A parabolic quantum dot with Dresselhaus coupling in a magnetic field

An electron in the continuum plane has H = ½π² + 1.125r² + (1/3)(σ_xπ_x − σ_yπ_y) + σ_z, with π = p + 2(−y, x) for a field B = 4, Pauli matrices σ and ħ = m = e = 1. Enclose E, the lowest level with J = L_z − σ_z/2 = 3/2.

Bounds, including intermediate ones, are rounded outwards (lower ones down, upper ones up). Relative gaps and percentages come from the printed numbers.

The Fock–Darwin frequencies are Ω = √(2.25 + 4) = 2.5 and Ω ± B/2 = 4.5 and 0.5. With n₊ and n₋ circular quanta, L_z = n₊ − n₋ and the energy is 2.5 + 4.5n₊ + ½n₋ + σ_z. The coupling raises n₊ while turning ↓ to ↑, with the squared element (1/3·4.5)²(n₊ + 1)/2.5 = 0.9(n₊ + 1), and raises n₋ while turning ↑ to ↓, with (1/90)(n₋ + 1). The sector is a chain with energies aᵢ and bonds bᵢ from i to i + 1:
i | n₊, n₋, spin | aᵢ | bᵢ²
0 | 1, 0, ↓ | 6 | 1.8
1 | 2, 0, ↑ | 12.5 | 1/90
2 | 2, 1, ↓ | 11 | 2.7
3 | 3, 1, ↑ | 17.5 | 1/45
4 | 3, 2, ↓ | 16 | 3.6
5 | 4, 2, ↑ | 22.5 | 1/30

Read as a gauge field, the coupling costs 1/9, and the diamagnetic inequality gives H ≥ 1.5 − 1/9 − 1 = 7/18. Completing a square on each mode instead leaves 2.5 − 1 − 0.2 for ↓ and 2.5 + 1 − 1/45 for ↑, so H ≥ 1.3.

Cutting the chain gives upper bounds. For lower bounds, Cauchy–Schwarz trades each bond b of the tail for shifts −w and −b²/w of its two sites. If the tail then stays above ε, there are at most as many levels below ε as negative pivots dᵢ = aᵢ − ε − bᵢ²/dᵢ₊₁.

Keep 3 sites, with w alternating between 0.23 and 0.0023 from b₂ on. Site 3 becomes 17.5 − 0.0023 − 2.7/0.23 ≥ 5.7585695, and site 4 becomes 16 − 0.23 − (1/45)/0.0023 ≥ 6.1081642. Every two sites these rise by 1.1 and 0.17. At ε = 5.7338818:
  d₂ = 5.2661182 − 0.23 ≈ 5.036118
  d₁ = 6.7661182 − (1/90)/5.036118 ≈ 6.763911915
  d₀ = 0.2661182 − 1.8/6.763911915 ≈ 0.0000000094
With no negative pivots, E ≥ 5.7338818. The plain cut at ε = 5.7338855 has
  d₂ = 5.2661145
  d₁ = 6.7661145 − (1/90)/5.26611 ≈ 6.76400457
  d₀ = 0.2661145 − 1.8/6.76400457 ≈ −0.000000045
With one negative pivot, E ≤ 5.7338855.

Keep 4 sites, with w alternating between 0.0023 and 0.22 from b₃ on. Site 4 becomes 16 − 0.22 − (1/45)/0.0023 ≥ 6.11816425120, and site 5 becomes 22.5 − 0.0023 − 3.6/0.22 ≥ 6.13406363636. Every two sites these rise by 0.17 and 0.91. At ε = 5.73388181708:
  d₃ = 11.76611818292 − 0.0023 ≈ 11.7638182
  d₂ = 5.26611818292 − 2.7/11.7638182 ≈ 5.036600865
  d₁ = 6.76611818292 − (1/90)/5.036600865 ≈ 6.763912109537
  d₀ = 0.26611818292 − 1.8/6.763912109537 ≈ 0.0000000000030
With no negative pivots, E ≥ 5.73388181708. The plain cut at ε = 5.73388181783 has
  d₃ = 11.76611818217
  d₂ = 5.26611818217 − 2.7/11.766118182 ≈ 5.0366457293
  d₁ = 6.76611818217 − (1/90)/5.0366457293 ≈ 6.7639121284374
  d₀ = 0.26611818217 − 1.8/6.7639121284374 ≈ −0.0000000000033
With one negative pivot, E ≤ 5.73388181783.

In exact arithmetic, with gaps relative to the oscillator energy 2.5:
sites | first w | lower | upper | relative gap | seconds
1 | 0.27 | 5.72 | 6.01 | 0.12 | 0.03
2 | 0.0023 | 5.733878 | 5.733966 | 3.5e-5 | 0.04
3 | 0.23 | 5.7338818 | 5.7338855 | 1.5e-6 | 0.04
4 | 0.0023 | 5.73388181708 | 5.73388181783 | 3.0e-10 | 0.03

The eigenstate's weights on sites 0 to 3 are about 0.96213, 0.03785, 1.7e-5 and 3.2e-7 (uncertified). They give ⟨σ_z⟩ ≈ −0.924. Second-order perturbation theory from site 0 gives 6 − 1.8/6.5 ≈ 5.7231, which is below the best lower bound by 0.43% of 2.5.

The lowest level at six values of J:
J | without the coupling | lower | upper
3/2 | 6 | 5.73388 | 5.73389
1/2 | 1.5 | 1.36432 | 1.36433
−1/2 | 2 | 1.85764 | 1.85765
−3/2 | 2.5 | 2.35102 | 2.35103
−5/2 | 3 | 2.84445 | 2.84446
−7/2 | 3.5 | 3.33794 | 3.33795
Of these, J = 1/2 is the lowest. Any other J has n₊ ≥ 2 or n₋ ≥ 4, so its quanta carry at least 2. Completing squares with a share 0.3 of that energy absorbs the coupling, and leaves at least 2.5 + 0.7·2 + min(−1 − 0.2/0.3, 1 − (1/45)/0.3) ≥ 2.233, so J = 1/2 is the ground state.